When does a Dirac level dive? Critical couplings of the softened Coulomb field tanh(10r)/r

In the continuum in three dimensions (ħ = c = 1, unit mass), the radial Dirac equations are G′ + κG/r = (1 + E − V)F and F′ − κF/r = (1 − E + V)G. Here V = −ζf, with f = tanh(10r)/r. For κ = −1, 1 and −2, bound the ζ at which the lowest level reaches the lower continuum, E = −1. Errors are relative to that ζ.

Bounds are rounded outwards (lower ones down, upper ones up). Errors come from the printed numbers.

At E = −1, eliminating F leaves the form ∫[(G′ + κG/r)²/(ζf) + (2 − ζf)G²] dr, which is positive until the level dives. Completing the square with any y(r) gives ζ ≥ inf L, where L = (2 + y′ − 2κy/r)/((1 + y²)f). Setting the form to zero for a trial G, with averages in G², gives ζ ≤ (1 + √(1 + PK))/P, with P = ⟨f⟩ and K = ⟨(G′/G + κ/r)²/f⟩. From a simple start, and with coefficients from convex optimization, each step adds the term that does best and can be rounded and proved in interval arithmetic, with near ties going to the shorter formula. A few of the others, picked by rank, are compared with it, using unrounded and uncertified optima. The tables give L at a few radii, the lower bound's error, and the time to round and prove it. Errors are measured from the middle of a validated node count's interval.

Take κ = −1.
1. With y = 0.8, L = (2 + 1.6/r)/(1.64f) ≥ 1.26, tightest at r ≈ 0.18.
2. Adding ln(1 + 10r) removes 90% of the error. That gain would be 99% as large with r/(0.5 + r) and 56% with 1/(0.1 + r). The constant drops out. With y = 0.7 ln(1 + 10r), y′ + 2y/r = 1.4 ln(1 + 10r)/r + 7/(1 + 10r) and L ≥ 1.564, tightest at r ≈ 0.17.
A node count gives 1.59752 < ζ < 1.59753.
step | L(0.04) | L(0.11) | L(0.24) | L(0.51) | L(1) | error | time
1 | 2.70 | 1.39 | 1.29 | 1.60 | 2.20 | 21% | 20 ms
2 | 1.873 | 1.599 | 1.576 | 1.590 | 1.570 | 2.1% | 30 ms
G = r e^(−4.9r) has P ≈ 4.09726 and K = ⟨4.9²/f⟩ ≈ 7.55400, so ζ ≤ 1.624 (1.7%). G = r^(3/2) e^(−7√r) has P ≈ 3.84658 and K = ⟨(0.5/r − 3.5/√r)²/f⟩ ≈ 6.69340, so ζ ≤ 1.6045 (0.44%).

Take κ = 1.
1. With y = −0.8, L = (2 + 1.6/r)/(1.64f) ≥ 1.26, tightest at r ≈ 0.18.
2. Adding 1/√r removes 90% of the error. That gain would be 98% as large with r/(0.02 + r). With y = 0.9 − 0.743/√r, y′ − 2y/r = −1.8/r + 1.8575/r^(3/2) and L ≥ 1.785, tightest at r ≈ 0.14 and 0.53.
3. Adding e^(−5r) removes 67% of the error. That gain would be 71% as large with r e^(−2r). With y = 1.5 − 1.23/√r + 1.306e^(−5r), y′ − 2y/r = −3/r + 3.075/r^(3/2) − 1.306(2/r + 5)e^(−5r) and L ≥ 1.824, tightest at r ≈ 0.085 and 0.36.
A node count gives 1.84342 < ζ < 1.84343.
step | L(0.04) | L(0.1) | L(0.21) | L(0.44) | L(1) | error | time
1 | 2.70 | 1.44 | 1.27 | 1.51 | 2.20 | 32% | 10 ms
2 | 2.232 | 1.810 | 1.812 | 1.794 | 2.008 | 3.2% | 80 ms
3 | 1.924 | 1.828 | 1.845 | 1.828 | 1.868 | 1.1% | 0.1 s
G = r² e^(−6.7r) has P ≈ 3.19751 and K = ⟨(3/r − 6.7)²/f⟩ ≈ 7.83184, so ζ ≤ 1.909 (3.6%). G = r⁴ e^(−18r^(1/3)) has P ≈ 2.84707 and K = ⟨(5/r − 6/r^(2/3))²/f⟩ ≈ 6.04405, so ζ ≤ 1.8500 (0.36%).

Take κ = −2.
1. With y = 0.9, L = (2 + 3.6/r)/(1.81f) ≥ 2.28, tightest at r ≈ 0.22.
2. Adding e^(−5r) removes 88% of the error. That gain would be 96% as large with 1/(0.5 + r). With y = 1.19 − 1.19e^(−5r), y′ + 4y/r = 4.76/r + 1.19(5 − 4/r)e^(−5r) and L ≥ 2.544, tightest at r ≈ 0.34.
3. Adding ln(1 + 5r) removes 61% of the error. That gain would be 97% as large with e^(−r). With y = 0.8 − 0.8e^(−5r) + 0.355 ln(1 + 5r), y′ + 4y/r = 3.2/r + (4 − 3.2/r)e^(−5r) + 1.42 ln(1 + 5r)/r + 1.775/(1 + 5r) and L ≥ 2.566, tightest at r ≈ 0.16 and 0.53.
A node count gives 2.58023 < ζ < 2.58024.
step | L(0.07) | L(0.15) | L(0.27) | L(0.51) | L(1) | error | time
1 | 3.42 | 2.38 | 2.31 | 2.55 | 3.09 | 12% | 10 ms
2 | 2.709 | 2.562 | 2.545 | 2.562 | 2.823 | 1.4% | 80 ms
3 | 2.666 | 2.567 | 2.579 | 2.566 | 2.641 | 0.55% | 0.1 s
G = r² e^(−8.1r) has P ≈ 3.76900 and K = ⟨8.1²/f⟩ ≈ 20.6037, so ζ ≤ 2.619 (1.5%). G = r⁴ e^(−19r^(1/3)) has P ≈ 3.27876 and K = ⟨(2/r − 19/(3r^(2/3)))²/f⟩ ≈ 16.7479, so ζ ≤ 2.5856 (0.21%).

The local and trial bounds alone prove that κ = −1 dives before κ = 1, and prove that κ = 1 dives before κ = −2. With ζ = Z/137, they put the critical charge for κ = −1 between 214.2 and 219.9.